Two-sided bounds for a Dirac particle in the tanh-regularized Coulomb potential

In the continuum in three dimensions (ħ = c = 1, unit mass), the radial Dirac equations are G′ + κG/r = (1 + E − V)F and F′ − κF/r = (1 − E + V)G, with V = −1.5 tanh(r)/r. Bound the lowest level above −1 for κ = −1 (1s1/2), κ = −2 (2p3/2) and κ = 1 (2p1/2). Errors are relative to the binding energy 1 − E.

Bounds are rounded outwards (lower ones down, upper ones up). Errors come from the printed numbers.

Eliminating F shows that Q = ∫[(G′ + κG/r)²/(1 + E − V) + (1 − E + V)G²] dr vanishes on an eigenfunction. Its denominator is positive for E > −1, as V ≤ 0. Completing the square with any guess y(r) for −F/G gives Q ≥ ∫(1 + y²)(L − E)G² dr, where L = V + (1 − y² + y′ − 2κy/r)/(1 + y²). So E ≥ inf L. Since Q falls as E rises, any G with Q < 0 at a trial energy under 1 puts a level below it (Talman's minimax). Averages are taken in G². From a simple start, and with coefficients from convex optimization, each step adds the term that does best and can be rounded and proved in interval arithmetic, with near ties going to the shorter formula. A few of the others, picked by rank, are compared with it, using unrounded and uncertified optima. The tables give L at a few radii, the lower bound's error, and the time to round and prove it. Errors are measured from the middle of a validated node count's interval.

Take κ = −1 (1s1/2).
1. With y = 0.4, L = V + (0.84 + 0.8/r)/1.16 ≥ 0.256, tightest at r ≈ 1.2.
2. Adding r/√(4 + r²) removes 98% of the error. That gain would be 87% as large with r e^(−0.2r) and 39% with e^(−0.2r). With y = 0.02 + 0.567r/√(4 + r²), y′ + 2y/r = 0.04/r + 1.134(6 + r²)/(4 + r²)^(3/2) and L ≥ 0.4157, tightest at r ≈ 0.93 and 3.4.
3. Adding r/√(1 + r²) removes 75% of the error. That gain would be 95% as large with r e^(−r) and 43% with 1/(0.5 + r). The constant drops out. With y = 0.54r/√(4 + r²) + 0.0408r/√(1 + r²), y′ + 2y/r = 1.08(6 + r²)/(4 + r²)^(3/2) + 0.0408(3 + 2r²)/(1 + r²)^(3/2) and L ≥ 0.41872, tightest at r ≈ 1.0 and 2.8.
4. Adding r/(1 + r²) removes 62% of the error. That gain would be 56% as large with r/√(0.25 + r²) and under 1% with e^(−r). With y = 0.47r/√(4 + r²) + 0.1148r/√(1 + r²) − 0.04335r/(1 + r²), y′ + 2y/r = 0.94(6 + r²)/(4 + r²)^(3/2) + 0.1148(3 + 2r²)/(1 + r²)^(3/2) − 0.04335(3 + r²)/(1 + r²)² and L ≥ 0.41934, tightest at r ≈ 0, 1.1 and 2.4.
A node count gives 0.419718 < E < 0.419719.
step | L(0.3) | L(0.89) | L(1.6) | L(2.7) | L(5) | error | time
1 | 1.566 | 0.300 | 0.291 | 0.429 | 0.562 | 28% | 20 ms
2 | 0.4799 | 0.4161 | 0.4190 | 0.4166 | 0.4196 | 0.69% | 0.1 s
3 | 0.42829 | 0.41895 | 0.41958 | 0.41878 | 0.42510 | 0.17% | 0.2 s
4 | 0.41987 | 0.41951 | 0.41948 | 0.41941 | 0.42621 | 0.065% | 0.3 s
G = r e^(−0.8r) has ⟨V⟩ ≈ −0.85548 and ⟨0.8²/(1.43 − V)⟩ ≈ 0.28532, whose sum is below −0.57, so E ≤ 0.43 (1.8%). G = r e^(−1.04√(r² + 1.44)) has ⟨V⟩ ≈ −0.8790720 and ⟨(1.04r/√(1.44 + r²))²/(1.41993 − V)⟩ ≈ 0.2989928, whose sum is below −0.58007, so E ≤ 0.41993 (0.036%). The Schrödinger equation gives about 0.4388, rest mass included, which these bounds exclude even without the node count.

Take κ = −2 (2p3/2). As V ≥ −1.5/r, E ≥ √(1 − (1.5/2)²) ≥ 0.661 (22%).
1. With y = 0.4, L = V + (0.84 + 1.6/r)/1.16 ≥ 0.683, tightest at r ≈ 2.5.
2. Adding r/√(4 + r²) removes 85% of the error. That gain would be 98% as large with e^(−r). With y = 0.12 + 0.282r/√(4 + r²), y′ + 4y/r = 0.48/r + 1.128(5 + r²)/(4 + r²)^(3/2) and L ≥ 0.7161, tightest at r ≈ 1.8 and 9.5.
3. Adding r e^(−2r) removes 80% of the error. That gain would be 96% as large with r/(4 + r²). With y = 0.156 + 0.237r/√(4 + r²) − 0.3r e^(−2r), y′ + 4y/r = 0.624/r + 0.948(5 + r²)/(4 + r²)^(3/2) + 0.3(2r − 5)e^(−2r) and L ≥ 0.7209, tightest at r ≈ 1.4 and 3.6.
A node count gives 0.722102 < E < 0.722103.
step | L(0.9) | L(1.9) | L(3.1) | L(4.8) | L(8) | error | time
1 | 1.063 | 0.695 | 0.687 | 0.699 | 0.709 | 14% | 20 ms
2 | 0.7947 | 0.7163 | 0.7205 | 0.7187 | 0.7164 | 2.2% | 0.1 s
3 | 0.7354 | 0.7216 | 0.7210 | 0.7212 | 0.7227 | 0.43% | 0.2 s
G = r² e^(−0.75r) has ⟨V⟩ ≈ −0.5294545 and ⟨0.75²/(1.72271 − V)⟩ ≈ 0.2521602, whose sum is below −0.27729, so E ≤ 0.72271 (0.22%). G = r² e^(−0.777√(r² + 0.36)) has ⟨V⟩ ≈ −0.5339029 and ⟨(0.777r/√(0.36 + r²))²/(1.72225 − V)⟩ ≈ 0.2561443, whose sum is below −0.27775, so E ≤ 0.72225 (0.053%).

Take κ = 1 (2p1/2).
1. With y = −0.96/r + 0.25, y′ − 2y/r = 2.88/r² − 0.5/r and L ≥ 0.622, tightest at r ≈ 0 and 2.1.
2. Adding 1/(1 + r) removes 99% of the error. That gain would be 98% as large with e^(−0.5r). With y = −0.85/r + 0.4232 − 0.765/(1 + r), y′ − 2y/r = 2.55/r² − 0.8464/r + 0.765(2 + 3r)/(r(1 + r)²) and L ≥ 0.67323, tightest at r ≈ 0.95 and 3.4.
3. Adding r/(0.5 + r) removes 54% of the error. That gain would be 96% as large with r/√(0.01 + r²). With y = −0.93/r + 1.02 − 1.016/(1 + r) − 0.59224r/(0.5 + r), y′ − 2y/r = 2.79/r² − 2.04/r + 1.016(2 + 3r)/(r(1 + r)²) + 1.18448(1 + 4r)/(1 + 2r)² and L ≥ 0.67358, tightest at r ≈ 1.9 and 4.3.
A node count gives 0.673876 < E < 0.673877.
step | L(0.5) | L(1.4) | L(2.5) | L(4.1) | L(7) | error | time
1 | 0.918 | 0.667 | 0.629 | 0.683 | 0.748 | 16% | 60 ms
2 | 0.6874 | 0.67344 | 0.67327 | 0.67334 | 0.67579 | 0.20% | 0.3 s
3 | 0.67507 | 0.67406 | 0.67373 | 0.67359 | 0.67480 | 0.091% | 0.5 s
G = r² e^(−0.86r) has ⟨V⟩ ≈ −0.594282 and ⟨(3/r − 0.86)²/(1.675 − V)⟩ ≈ 0.269210, whose sum is below −0.325, so E ≤ 0.675 (0.34%). G = r² e^(−0.884√(r² + 0.25)) has ⟨V⟩ ≈ −0.5966402 and ⟨(3/r − 0.884r/√(0.25 + r²))²/(1.67426 − V)⟩ ≈ 0.2708902, whose sum is below −0.32574, so E ≤ 0.67426 (0.12%).

Without the node counts, the best bounds above put E(−2) − E(−1) between 0.3009 and 0.3030, and E(1) − E(−2) between −0.0487 and −0.0466, which fixes the sign of this spin–orbit splitting.